Exactly solvable pieces for the spin-3/2 Heisenberg model on a six-coordinated hexagonal net, J = (−1, 1/3, 1/2)

Spins 3/2 sit on an infinite six-coordinated hexagonal net. Its 3D cell has six sites (A1 to A6), and A5(1,1,0) is A5 shifted by (1,1,0) cells. Each cell's 18 bonds form three symmetry classes:
class 1, J₁ = −1: A1–A5, A1–A6, A2–A3, A2–A4, A3–A4, A5–A6 (making triangles)
class 2, J₂ = 1/3: A1–A5(1,1,0), A1–A6(0,1,0), A2–A3(1,1,0), A2–A4(1,0,0), A3–A4(0,−1,0), A5–A6(−1,0,0) (making triangles)
class 3, J₃ = 1/2: A1–A2, A1–A2(0,0,−1), A3–A6, A3–A6(0,0,1), A4–A5, A4–A5(0,0,1) (making chains)
H = Σ J Sᵢ·Sⱼ counts each bond once, with ħ = 1. Bound the ground-state energy per site, e.

Decimal bounds are rounded outwards (lower ones down, upper ones up). Gaps and percentages come from the printed numbers.

Let cₖ be the mean of ⟨S·S⟩ over class k. The classes have 1, 1 and 1 bonds per site, so e = −c₁ + (1/3)c₂ + (1/2)c₃. An operator inequality on a small piece, averaged over its symmetry copies, constrains c₁, c₂ and c₃ in any state. Minimizing e under such constraints gives a lower bound. A piece's sites are numbered as listed, and a sum of spins shares its letter with its quantum number.

Single bonds allow −15/4 ≤ c₁, c₂, c₃ ≤ 9/4, so e ≥ −43/8, with the optimum c = (9/4, −15/4, −15/4).

Stars.
(a) On the three-arm star {A1, A2, A2(0,0,−1), A6(0,1,0)}, K = S₂+S₃+S₄ and T = S₁+K give S₁·K = (1/2)T(T+1) − (1/2)K(K+1) − 15/8, with minimum −33/4 at (K, T) = (9/2, 3) (next −27/4 at (7/2, 2), then −21/4 at (5/2, 1)). Its bonds 1–4 (class 2) and 1–2, 1–3 (class 3) give c₂ + 2c₃ ≥ −33/4, which the last optimum's −45/4 violates.
(b) On the four-arm star {A1, A2, A2(0,0,−1), A6(0,1,0), A5(1,1,0)}, K = S₂+S₃+S₄+S₅ and T = S₁+K give S₁·K = (1/2)T(T+1) − (1/2)K(K+1) − 15/8, with minimum −21/2 at (K, T) = (6, 9/2) (next −9 at (5, 7/2), then −15/2 at (4, 5/2)). Its bonds 1–4, 1–5 (class 2) and 1–2, 1–3 (class 3) give 2c₂ + 2c₃ ≥ −21/2, which the last optimum's −15 violates.
By c₁ ≤ 9/4, (a) and (b), e = (−c₁) + (1/6)(c₂ + 2c₃) + (1/12)(2c₂ + 2c₃) ≥ −9/4 − 11/8 − 7/8 = −9/2, now at c = (9/4, −9/4, −3).

Simplices.
(c) On the triangle {A1, A6(0,1,0), A5(1,1,0)}, T = S₁+S₂+S₃ gives S₁·S₂ + S₁·S₃ + S₂·S₃ = (1/2)T(T+1) − 45/8, with minimum −21/4 at T = 1/2 (next −15/4 at 3/2, then −5/4 at 5/2). Its three bonds of class 2 give 3c₂ ≥ −21/4, which the last optimum's −27/4 violates.
The new optimum also rests on a piece of an earlier kind.
(d) On the two-arm star {A1, A2, A2(0,0,−1)}, K = S₂+S₃ and T = S₁+K give S₁·K = (1/2)T(T+1) − (1/2)K(K+1) − 15/8, with minimum −6 at (K, T) = (3, 3/2) (next −9/2 at (2, 1/2), then −7/2 at (3, 5/2)). Its two bonds of class 3 give 2c₃ ≥ −6, which the last optimum's −6 just meets.
By c₁ ≤ 9/4, (d) and (c), e = (−c₁) + (1/4)(2c₃) + (1/9)(3c₂) ≥ −9/4 − 3/2 − 7/12 = −13/3, now at c = (9/4, −7/4, −3).

Complete multipartite pieces gain nothing, as c = (9/4, −7/4, −3) still satisfies the one inequality kept for these pieces: 2c₁ + 2c₃ ≥ −12, from equal weights on the square {A1, A3, A2, A6} (opposite corners first).

Pieces with weighted inner bonds.
(e) On the 5-site piece {A1, A2, A2(0,0,−1), A6(0,1,0), A5(1,1,0)}, K = S₄+S₅, L = S₂+S₃+K and T = S₁+L give 4S₁·L + 3S₄·S₅ = 2T(T+1) − 2L(L+1) + (3/2)K(K+1) − 75/4, with minimum −153/4 at (K, L, T) = (1, 4, 5/2) and (2, 5, 7/2) (next −141/4 at (0, 3, 3/2) and (3, 6, 9/2)). Its bonds 1–4, 1–5, 4–5 (class 2) and 1–2, 1–3 (class 3), counted with their weights, give 11c₂ + 8c₃ ≥ −153/4, which the last optimum's −173/4 violates.
By c₁ ≤ 9/4, (d) and (e), e = (−c₁) + (17/132)(2c₃) + (1/33)(11c₂ + 8c₃) ≥ −9/4 − 17/22 − 51/44 = −46/11, now at c = (9/4, −57/44, −3).

Trial states give upper bounds.
Point the spins in a plane, with A1 at 0°, A2 at 180°, A3 at 180°, A4 at 180°, A5 at 0°, A6 at 0°, and turn them by 120°, 120° and 0° per cell along the three axes. Then c₁ = (9/4)cos 0°, c₂ = (9/4)cos 120° and c₃ = (9/4)cos 180°, so e ≤ −15/4 = −3.75.
Put A2, A3 and A4 down and A1, A5 and A6 up, reversing with each step along the second axis. Then 0 of 6, 4 of 6 and 6 of 6 bonds are antiparallel, so c = (9/4, −3/4, −9/4) and e ≤ −29/8 = −3.625.
On each antiparallel bond, with i up and j down, now apply exp(−2iθ SˣᵢSʸⱼ), and write s = sin θ, u = cos θ. These gates commute, and a partner of spin S shortens a site's mean spin by u^(2S). Summing 2S over a site's partners gives m = 12 (A1, A3) and 9 (A2, A4, A5, A6). With g = uᵐ⁻¹, a gated bond's ⟨S·S⟩ is multiplied by gᵢgⱼ + s(gᵢ + gⱼ), and any other's by u^(2S) for each partner that its ends don't share:
  c₁ = (3/4)u¹⁸ + (3/2)u²¹
  c₂ = (3/4)u¹² − (3/2)u¹⁹ − (3/2)su⁸ − (3/2)su¹¹
  c₃ = −(3/4)u¹⁶ − (3/2)u¹⁹ − 3su⁸ − (3/2)su¹¹
At s = 0.04, c ≈ (2.2143, −0.8536, −2.3965) and e ≤ −3.6970.

Each row keeps the pieces above it, except in the last column. Gaps run from the exact fractions above to the −15/4 of the coplanar state, relative to its magnitude.
pieces added | inequalities kept for these pieces (the strongest for each left side) | e ≥ | gap | e ≥ from these and single bonds
single bonds | 6 | −5.3750 | 43% | −5.3750
stars | 16 | −4.5000 | 20% | −4.5000
simplices | 2 | −4.3334 | 16% | −4.7084
complete multipartite pieces | 1 | −4.3334 | 16% | −5.3750
pieces with weighted inner bonds | 110 | −4.1819 | 12% | −4.3750
The last column also rests on:
  for simplices, e = (−c₁) + (1/2)c₃ + (1/9)(3c₂) ≥ −9/4 − 15/8 − 7/12 = −113/24
  for pieces with weighted inner bonds, e = (−c₁) + (17/66)c₃ + (1/33)(11c₂ + 8c₃) ≥ −9/4 − 85/88 − 51/44 = −35/8
Of the inequalities kept in all rows together, 123 aren't printed above, as no bound in the table needs them.

So −4.1819 ≤ e ≤ −3.7500. The coplanar state, with c = (9/4, −9/8, −9/4), leaves slack 0 in c₁ ≤ 9/4, 3/2 in (d) and 63/8 in (e). Multiplied by 1, 17/132 and 1/33, that is 0%, 45% and 55% of the gap of 19/44. With e ≤ −15/4, single bonds and the lettered inequalities force c₁ ≥ 1.818; −1.750 ≤ c₂ ≤ 0.000; −3.000 ≤ c₃ ≤ −1.833.

Varying J₂ alone needs no new inequality. The bound is then a broken line:
J₂ | optimal c | e ≥
0 to 11/16 | (9/4, −57/44, −3) | −15/4 − (57/44)J₂
11/16 to 2 | (9/4, −7/4, −19/8) | −55/16 − (7/4)J₂